Spectral gap of a quantum graph with seven vertices and 13 wires

The wires are AB, AG, BC, BE, CD, CE, DF, DG of length 1; AE, AF, BD, EF, EG of length 2. The Hamiltonian is −d²/dx², with ψ continuous and outgoing slopes that add up to zero at each vertex, so λ₁ = 0. Bound the gap λ₂. How far does it rise when two vertices are merged?

Bounds are rounded outwards (lower ones down, upper ones up). Percentages and ratios come from the printed bounds.

No single cut disconnects the graph, so rearrangement compares it with a ring of the same length 18: λ₂ ≥ π²/81 ≥ 0.121.

From above, take ψ linear on each wire, with A = 1, B = −5, C = −5, D = 2, E = −4, F = 12, G = 0.

wire | ℓ | ∫ψ′² | ∫ψ | ∫ψ²
AB | 1 | 36 | −2 | 7
AE | 2 | 25/2 | −3 | 26/3
AF | 2 | 121/2 | 13 | 314/3
AG | 1 | 1 | 1/2 | 1/3
BC | 1 | 0 | −5 | 25
BD | 2 | 49/2 | −3 | 38/3
BE | 1 | 1 | −9/2 | 61/3
CD | 1 | 49 | −3/2 | 19/3
CE | 1 | 1 | −9/2 | 61/3
DF | 1 | 100 | 7 | 172/3
DG | 1 | 4 | 1 | 4/3
EF | 2 | 128 | 8 | 224/3
EG | 2 | 8 | −4 | 32/3
all | 18 | 851/2 | 2 | 1048/3

With its mean removed, λ₂ ≤ (851/2)/(1048/3 − 2²/18) = 7659/6284 ≤ 1.219.

On all such functions, ∫ψ′² − 1.2∫ψ² has the diagonal (0.6, 1.5, 1.8, 1.5, 0.3, 0, 0.9) and the off-diagonals −1.2 for ℓ = 1 and −0.9 for ℓ = 2. Of its pivots 0.600, −0.900, 3.40, 2.40, 2.89, 0.044, 0.800, one is negative, so these functions' gap exceeds 1.2. The rest of a general ψ vanishes at the vertices, adds its energy without a cross term, and costs at least π²/4. By Cauchy–Schwarz, 1/λ₂ ≤ 1/1.2 + 4/π², so λ₂ ≥ 0.8073. Dividing the wires into equal elements, the same two arguments give:

length | nodes | lower | upper | width/upper | time
1 | 12 | 0.94 | 1.05 | 10% | 2 ms
1/2 | 30 | 0.961 | 0.986 | 2.5% | 2 ms
1/4 | 66 | 0.9652 | 0.9712 | 0.62% | 4 ms
1/8 | 138 | 0.9660 | 0.9675 | 0.16% | 10 ms

On a wire of length ℓ, a solution of energy k² is fixed by its end values, which allows an exact count. The number of levels below k² is Σ⌊kℓ/π⌋ plus the number of negative Gaussian pivots of the vertex matrix with diagonal Σ cot kℓ and off-diagonals −1/sin kℓ.

Here every kℓ is below π, so only the pivots count.

k | pivots, A to G | count
0.98299 | 0.499, −1.31, 3.10, 2.46, 2.68, 0.030, 0.00029 | 1
0.983 | 0.498, −1.32, 3.10, 2.46, 2.68, 0.030, −0.0026 | 2

The count alone gives 0.966269 ≤ λ₂ ≤ 0.966289, and its lower bound is 8.0 times the first one.

Merging is one constraint, so the new gap lies between λ₂ and λ₃. The same count gives λ₃ ≤ 1.089, and is repeated for seven of the 21 pairs, starting where the trial ψ differs most.

merged | trial ψ at its vertices | new λ₂ ≥ | new λ₂ ≤ | change of midpoint
B with F | −5, 12 | 1.0879 | 1.0880 | +13%
F with G | 12, 0 | 1.0487 | 1.0488 | +8.5%
B with D | −5, 2 | 0.99694 | 0.99695 | +3.2%
A with C | 1, −5 | 0.98734 | 0.98735 | +2.2%
B with G | −5, 0 | 0.97353 | 0.97354 | +0.75%
D with G | 2, 0 | 0.96918 | 0.96919 | +0.30%
B with E | −5, −4 | 0.97123 | 0.97124 | +0.51%

Among these, the largest rise is 13%, for B with F.